Choosing moments to bound the energy of a seven-site cluster with 12 bonds in the Hubbard model

The seven sites have one orbital each, and the 12 bonds are 1–2–…–7, 1–6, 1–7, 2–4, 2–6, 2–7 and 4–6. The Hamiltonian is H = −t Σ hᵢⱼ + U Σ nᵢ↑nᵢ↓, where hᵢⱼ = Σσ (c†ᵢσ cⱼσ + h.c.) hops along a bond. Here t = 1 and U = 3, so energies are in units of t.

E₀ is the lowest energy of this finite lattice model with six electrons. Which of 11 families of constraints raise a lower bound on it most cheaply?

Bounds are rounded outwards (lower ones down, upper ones up), and in the table of candidates, shares between 1.5% and 2% are rounded down. Unless stated otherwise, gaps and percentages come from the printed numbers.

The one-electron levels are −3.735, −1.238, −0.618, 1, 1.267, 1.618 and 1.706, so six free electrons close a shell below a gap of 1.618, at a total of −11.18. With the interaction, the best determinant found gives E₀ ≤ −7.2163, and a Lanczos vector of spin 0 over 1225 determinants gives E₀ ≤ −7.9963. Their difference, 0.7800, serves as the correlation energy.

A ground state makes the matrix ⟨A†B⟩ positive semidefinite for A, B in any list of operators, and has ⟨A†(Σnᵢ − 6)⟩ = 0, so the least ⟨H⟩ under these conditions is a lower bound. The first list has 1, cᵢσ, nᵢ, nᵢ↑nᵢ↓, cᵢ↑cᵢ↓, the spins Sᵢ and their adjoints. Averaging over spin rotations and the four permutations of the sites that preserve H leaves 75 unknown moments, and the bound is −11.1379. No state has the optimal moments found. They make site 3 empty, single and double with probabilities p₀ = 0.000, p₁ = 1.000 and p₂ = 0.000, for which Cauchy–Schwarz limits √(⟨h₂₃⟩² + ⟨h₃₄⟩²) to √(8p₁)(√p₀ + √p₂) = 0.00, yet they have √(1.334² + 1.136²) = 1.75.

At site 1 the equations of motion are
  [c₁↑, H] = −c₂↑ − c₆↑ − c₇↑ + 3n₁↓c₁↑,
  [n₁↓c₁↑, H] = 3n₁↓c₁↑ − (n₁↓c₂↑ − S⁻₁c₂↓ + c†₂↓c₁↑c₁↓) − (n₁↓c₆↑ − S⁻₁c₆↓ + c†₆↓c₁↑c₁↓) − (n₁↓c₇↑ − S⁻₁c₇↓ + c†₇↓c₁↑c₁↓).
They suggest some of these 11 candidates, each taken together with adjoints, spin-rotated images and i ↔ j:
- Hubbard operators: nᵢ↓cᵢ↑ on the 7 sites
- bond hops: c†ᵢσ cⱼσ′ on the 12 bonds
- bond pairs: cᵢσ cⱼσ′ on the 12 bonds
- spin-dressed electrons: Sᶻᵢcⱼ↑ + S⁻ᵢcⱼ↓ on the 12 bonds
- charge-dressed electrons: nᵢcⱼ↑ on the 12 bonds
- pair-dressed holes: c†ⱼ↓cᵢ↑cᵢ↓ on the 12 bonds
- electron triples: cᵢ↑cᵢ↓cⱼ↑ on the 12 bonds
- spin twists: Sᵢ×Sⱼ on the 12 bonds
- distant charge dressings: nᵢcₖ↑ on the 9 pairs i, k two bonds apart
- distant hops: c†ᵢσ cₖσ′ on the 9 pairs i, k two bonds apart
- two-site density matrices: ρ ⪰ 0 on the 12 bonds

Each round tries every candidate left. The table gives the share of the remaining gap that it closes, and in brackets the moments that it adds. Of those that close at least 2% and a third of the round's largest share, the best per added moment is kept. A row ends when its family is kept. We stop after six rounds. Figures for sets whose bounds aren't printed use unrounded values.

candidate | round 1 | round 2 | round 3 | round 4 | round 5 | round 6
Hubbard operators | 87% (27)
bond hops | 85% (141) | 24% (131) | 10% (99) | 3% (76) | 1% (62) | 1% (53)
bond pairs | 47% (83) | 0.3% (73) | 0% (59) | 0% (45) | 20% (27)
spin-dressed electrons | 0% (140) | 72% (150)
charge-dressed electrons | 51% (132) | 33% (142) | 32% (208)
pair-dressed holes | 48% (124) | 8% (155) | 25% (217) | 46% (283)
electron triples | 0% (137) | 0% (125) | 1% (111) | 0.1% (97) | 3% (31) | 4% (31)
spin twists | 0% (23) | 0% (23) | 0.3% (23) | 0% (23) | 0% (23) | 0% (23)
distant charge dressings | 5% (79) | 3% (93) | 9% (182) | 15% (134) | 17% (180) | 14% (180)
distant hops | 11% (89) | 0% (82) | 3% (64) | 1.6% (51) | 1.5% (51) | 1% (41)
two-site density matrices | 40% (16) | 1.8% (0) | 3% (0) | 0% (0) | 0% (0) | 0% (0)

round | added | moments | largest block | seconds for the kept set | E₀ ≥ | gap/correlation energy
1 | Hubbard operators | 102 | 8 | 0.06 | −8.3963 | 51%
2 | spin-dressed electrons | 252 | 18 | 0.2 | −8.1096 | 15%
3 | charge-dressed electrons | 460 | 28 | 0.5 | −8.0737 | 9.9%
4 | pair-dressed holes | 743 | 38 | 0.8 | −8.0380 | 5.3%
5 | bond pairs | 770 | 38 | 0.6 | −8.0295 | 4.3%
6 | distant charge dressings | 950 | 41 | 1.1 | −8.0250 | 3.7%

The spin-dressed electrons work together with the Hubbard operators: they raise the bound by under 0.001 in round 1, but by 0.2867 in round 2. Once the Hubbard operators are in, the gain from bond hops falls from 2.657 to 0.095. Leaving one family out of the final set multiplies its gap by 2.5 (Hubbard operators), 4.7 (spin-dressed electrons), 1.71 (charge-dressed electrons), 2.3 (pair-dressed holes), 1.21 (bond pairs) and 1.16 (distant charge dressings).

Here are some uncertified moments of the optima found, beside the symmetry-averaged trial state's. Spin correlations are left out where the energy needn't fix them yet.

moment | round 1 | round 2 | round 6 | trial state
⟨n₁⟩ | 0.815 | 0.759 | 0.752 | 0.751
⟨n₂⟩ | 0.786 | 0.829 | 0.832 | 0.832
⟨n₃⟩ | 0.967 | 0.978 | 0.982 | 0.984
⟨n₄⟩ | 0.864 | 0.869 | 0.868 | 0.866
⟨n₁↑n₁↓⟩ | 0.067 | 0.070 | 0.072 | 0.073
⟨n₂↑n₂↓⟩ | 0.081 | 0.103 | 0.108 | 0.111
⟨n₃↑n₃↓⟩ | 0.100 | 0.133 | 0.143 | 0.148
⟨n₄↑n₄↓⟩ | 0.105 | 0.120 | 0.125 | 0.129
⟨h₁₂⟩ | 0.760 | 0.701 | 0.699 | 0.700
⟨h₁₇⟩ | 1.121 | 1.302 | 1.348 | 1.363
⟨h₂₃⟩ | 1.121 | 1.228 | 1.250 | 1.263
⟨h₂₄⟩ | 0.707 | 0.719 | 0.718 | 0.714
⟨h₂₆⟩ | 0.371 | 0.292 | 0.250 | 0.236
⟨S₁·S₂⟩ | – | −0.077 | −0.061 | −0.059
⟨S₁·S₇⟩ | – | −0.295 | −0.301 | −0.303
⟨S₂·S₃⟩ | – | −0.278 | −0.276 | −0.275
⟨S₂·S₄⟩ | – | −0.061 | −0.047 | −0.044

The mean occupations per one-electron orbital, each rounded on its own, are:

level | round 1 | round 2 | round 6 | trial state
−3.735 | 1.984 | 1.954 | 1.952 | 1.952
−1.238 | 1.887 | 1.877 | 1.882 | 1.889
−0.618 | 1.654 | 1.825 | 1.851 | 1.861
1.000 | 0.255 | 0.108 | 0.078 | 0.070
1.267 | 0.117 | 0.134 | 0.115 | 0.107
1.618 | 0.091 | 0.070 | 0.088 | 0.088
1.706 | 0.012 | 0.031 | 0.034 | 0.033

With the multipliers checked in interval arithmetic, the families kept give −8.0250 ≤ E₀ ≤ −7.9963. For other values of U, here is the bracket with the first list and Hubbard operators, and the share of it that one more family closes.

U | −8 | −2 | 1 | 2 | 4 | 8 | 16
E₀ ≤ | −27.591 | −14.252 | −9.936 | −8.876 | −7.281 | −5.581 | −4.370
E₀ ≥ | −28.435 | −14.433 | −9.992 | −9.084 | −7.862 | −6.528 | −5.322
bond hops | 7% | 8% | 14% | 20% | 25% | 27% | 26%
bond pairs | 0% | 0% | 0% | 0% | 2% | 6% | 4%
spin-dressed electrons | 16% | 48% | 71% | 73% | 70% | 65% | 62%
charge-dressed electrons | 54% | 53% | 48% | 42% | 26% | 15% | 11%
pair-dressed holes | 16% | 18% | 13% | 10% | 6% | 5% | 4%
electron triples | 0% | 0% | 0% | 0% | 0% | 0% | 0%
spin twists | 0% | 0% | 0% | 0% | 0% | 0% | 0%
distant charge dressings | 4% | 7% | 5% | 4% | 3% | 5% | 9%
distant hops | 0% | 0% | 0% | 0% | 0% | 0% | 0%
two-site density matrices | 3% | 3% | 1% | <0.1% | 5% | 12% | 16%